An exciton in a spherical nanocrystal with an ionized acceptor

An electron (1) and a hole (2) have the mass ratio m₂/m₁ = 9. In excitonic units, without image forces, H = −0.45∇₁² − 0.05∇₂² + 1/r₁ − 1/r₂ − 1/r₁₂, in the continuum ball r < 2, with ψ = 0 at its wall. Enclose E, the lowest L = 0 level.

Bounds are rounded outwards (lower ones, floors and orbital energies down, and upper ones and Ritz values up). Gaps and differences come from the printed numbers.

With T₁ and T₂ the kinetic terms, 0.6T₁ + 0.06T₂ − 1/r₁₂ is hydrogen-like with 1/μ = 0.546, so it's at least −μ/2 ≥ −0.916. The rest, with 0.4T₁ and 0.94T₂, has independent particles. Their orbitals, bounded by local energies and named as in hydrogen, put floors under the first levels. The last column is an estimate from above, from the largest basis below.
level | orbitals | their energies | floor | Ritz value
1 | 1s 1s | 1.478, −5.320 | −4.758 | −3.882
2 | 2s 1s | 3.182, −5.320 | −3.054 | −0.514
3 | 1s 2s | 1.478, −1.330 | −0.768 | −0.159
4 | 3s 1s | 5.644, −5.320 | −0.592 | 0.699
5 | 2p 2p | 1.788, −1.330 | −0.458 | 0.979
Given a floor ρ under level 2, Temple's inequality is E ≥ ⟨H⟩ − variance/(ρ − ⟨H⟩) for ⟨H⟩ < ρ. Lehmann's method optimizes it, and can use any later floor that exceeds the previous level's Ritz value, as at level 2.

Let x₁, x₂ and x₁₂ be the distances in units of the radius. Trial functions are (1 − x₁)(1 − x₂) times a polynomial Q in them.
Q = 1 has, in the unit ball, ⟨−½∇₁²⟩ = 5, ⟨−½∇₂²⟩ = 5, ⟨1/x₁⟩ = 5/2, ⟨1/x₂⟩ = 5/2 and ⟨1/x₁₂⟩ = 25/14. In H these count 0.225, 0.025, 0.5, −0.5 and −0.5 times. So ⟨H⟩ ≈ 1.1250 + 0.1250 + 1.2500 − 1.2500 − 0.8929, and E ≤ 0.358. That is above the floor −3.054, so Temple's bound is void.
Q = −1 + x₂ has ⟨−½∇₁²⟩ = 5, ⟨−½∇₂²⟩ = 7, ⟨1/x₁⟩ = 5/2, ⟨1/x₂⟩ = 7/2 and ⟨1/x₁₂⟩ = 133/66. So ⟨H⟩ ≈ 1.1250 + 0.1750 + 1.2500 − 1.7500 − 1.0076, and E ≤ −0.207. That is above the floor −3.054, so Temple's bound is void.
Q = −1 + 3x₂ − 2x₂² has ⟨−½∇₁²⟩ = 5, ⟨−½∇₂²⟩ = 24, ⟨1/x₁⟩ = 5/2, ⟨1/x₂⟩ = 6 and ⟨1/x₁₂⟩ = 29/13. So ⟨H⟩ ≈ 1.1250 + 0.6000 + 1.2500 − 3.0000 − 1.1154, and E ≤ −1.140. That is above the floor −3.054, so Temple's bound is void.

All Q up to a given degree, with gaps relative to ⟨1/r₁₂⟩ ≈ 1.21:
degree | functions | level whose floor is used | Lehmann lower | Ritz upper | relative gap | seconds, given the integrals
0 | 1 | – | no bound | 0.358 | – | 0.003
1 | 4 | – | no bound | −0.547 | – | 0.004
2 | 10 | – | no bound | −1.418 | – | 0.003
3 | 20 | – | no bound | −2.233 | – | 0.004
4 | 35 | – | no bound | −2.916 | – | 0.006
5 | 56 | 2 | −29 | −3.40 | 21 | 0.01
7 | 120 | 2 | −6.9 | −3.82 | 2.5 | 0.02
9 | 220 | 2 | −4.06 | −3.88 | 0.15 | 0.04
The first of these printed bounds to beat the floor −4.758 is at degree 9.

At degree 5, keeping only some powers of x₁₂, with the best Ritz value standing for E:
powers | functions | Lehmann | Ritz | E − Lehmann | Ritz − E
0 only | 21 | −31 | −3.39 | 27 | 0.49
0, 2, 4 | 34 | −30 | −3.39 | 26 | 0.49
0, 1 | 36 | −30 | −3.40 | 26 | 0.48

The best function's kinetic energies are 1.115 and 4.975, and the central charge contributes 1.210 and −9.968 (uncertified). As the radius varies:
radius | lower | upper
1.2 | −1.89005 | −1.88967
1.6 | −3.2655 | −3.2558
2 | −4.06 | −3.88
2.4 | −11.4 | −4.2